A particle on a graph of eight sites and eight bonds with three leads

A particle hops with amplitude −1 along the bonds 1–2, 2–3, 3–4, 3–5, 4–6, 5–7, 6–8, 7–8, and along semi-infinite chains: one at site 2, one at site 5 and one at site 6. The graph's sites have energies ε, and the chains' sites 0. Is the bottom of the spectrum, E₀, a bound state below the band edge −2?
  (a) ε = (2, 2, 1, 2, 1, 2, 3, 2)
  (b) ε = (0, 0, 0, 0, 0, 0, 0, 0)
  (c) ε = (0, 1, 0, 0, 0, 1, 0, 1)
  (d) ε = (−1, 1, 1, 0, 0, 1, 0, 1)

Bounds are rounded outwards (lower ones down, upper ones up). Percentages come from the rounded numbers as printed.

(a) No hopping is positive, so for any positive ψ, H minus the ratios Hψ/ψ is a sum of squares. The least ratio is therefore a lower bound, even if ψ is not normalizable. Let ψ change by a factor x with each step out along a chain, where the ratio is then −x − 1/x. With x = 1 and ψ = (1, 2, 3, 2, 3, 2, 1, 1), Hψ on the graph is
  2 − 2 = 0, 4 − 1 − 3 − 2 = −2, 3 − 2 − 2 − 3 = −4, 4 − 3 − 2 = −1, 3 − 3 − 1 − 3 = −4, 4 − 2 − 1 − 2 = −1, 3 − 3 − 1 = −1, 2 − 2 − 1 = −1
The least ratio is −4/3 there and −2 outside, so E₀ ≥ −2. So nothing binds below the band. Long waves on a chain approach −2, so E₀ = −2.

(b) With x = 5/9 and ψ = (10, 22, 30, 22, 27, 22, 19, 18), Hψ is
  −22, −10 − 30 − 110/9 = −470/9, −22 − 22 − 27 = −71, −30 − 22 = −52, −30 − 19 − 15 = −64, −22 − 18 − 110/9 = −470/9, −27 − 18 = −45, −22 − 19 = −41
The least ratio is −235/99 there and −106/45 outside, so E₀ ≥ −235/99 ≥ −2.3738.

For an upper bound, take x = 5/9 and ψ = (2, 5, 7, 5, 6, 5, 4, 4). A chain at site i has the amplitudes ψᵢx, ψᵢx², …, which add ψᵢ²x²/(1 − x²) to the squared norm and −2ψᵢ²x/(1 − x²) to the energy. Over the chains Σψᵢ² = 86, so ⟨H⟩ = [−2(10 + 35 + 35 + 42 + 25 + 24 + 20 + 16) − 86·(45/28)]/[196 + 86·(25/56)] ≤ −2.3559. As that is below −2, the particle binds.

Hence −2.3738 ≤ E₀ ≤ −2.3559, a gap of 5.0% of the trial state's binding energy (2.3559 − 2 = 0.3559). Numerically (uncertified) E₀ ≈ −2.3574, so the lower bound has 92% of the slack.

(c) With x = 2/3 and ψ = (4, 8, 16, 10, 17, 6, 10, 5), Hψ is
  −8, 8 − 4 − 16 − 16/3 = −52/3, −8 − 10 − 17 = −35, −16 − 6 = −22, −16 − 10 − 34/3 = −112/3, 6 − 10 − 5 − 4 = −13, −17 − 5 = −22, 5 − 6 − 10 = −11
The least ratio is −11/5 there and −13/6 outside, so E₀ ≥ −11/5 = −2.2.

For an upper bound, take x = 2/3 and ψ = (2, 4, 8, 5, 8, 3, 5, 3). Over the chains Σψᵢ² = 89, so ⟨H⟩ = [−2(8 + 32 + 40 + 64 + 15 + 40 + 9 + 15) + 16 + 9 + 9 − 89·(12/5)]/[216 + 89·(4/5)] = −782/359 ≤ −2.1782. As that is below −2, the particle binds.

Hence −2.2 ≤ E₀ ≤ −2.1782, a gap of 12% of the trial state's binding energy (2.1782 − 2 = 0.1782). Numerically E₀ ≈ −2.1828, so the lower bound has 79% of the slack.

(d) With x = 3/4 and ψ = (13, 13, 17, 13, 26, 10, 17, 9), Hψ is
  −13 − 13 = −26, 13 − 13 − 17 − 39/4 = −107/4, 17 − 13 − 13 − 26 = −35, −17 − 10 = −27, −17 − 17 − 39/2 = −107/2, 10 − 13 − 9 − 15/2 = −39/2, −26 − 9 = −35, 9 − 10 − 17 = −18
The least ratio is −27/13 there and −25/12 outside, so E₀ ≥ −25/12 ≥ −2.0834.

For an upper bound, take x = 4/5 and ψ = (3, 3, 4, 3, 6, 2, 4, 2). Over the chains Σψᵢ² = 49, so ⟨H⟩ = [−2(9 + 12 + 12 + 24 + 6 + 24 + 4 + 8) − 9 + 9 + 16 + 4 + 4 − 49·(40/9)]/[103 + 49·(16/9)] = −3526/1711 ≤ −2.0607. As that is below −2, the particle binds.

Hence −2.0834 ≤ E₀ ≤ −2.0607, a gap of 37% of the trial state's binding energy (2.0607 − 2 = 0.0607). Numerically E₀ ≈ −2.0622, so the lower bound has 93% of the slack.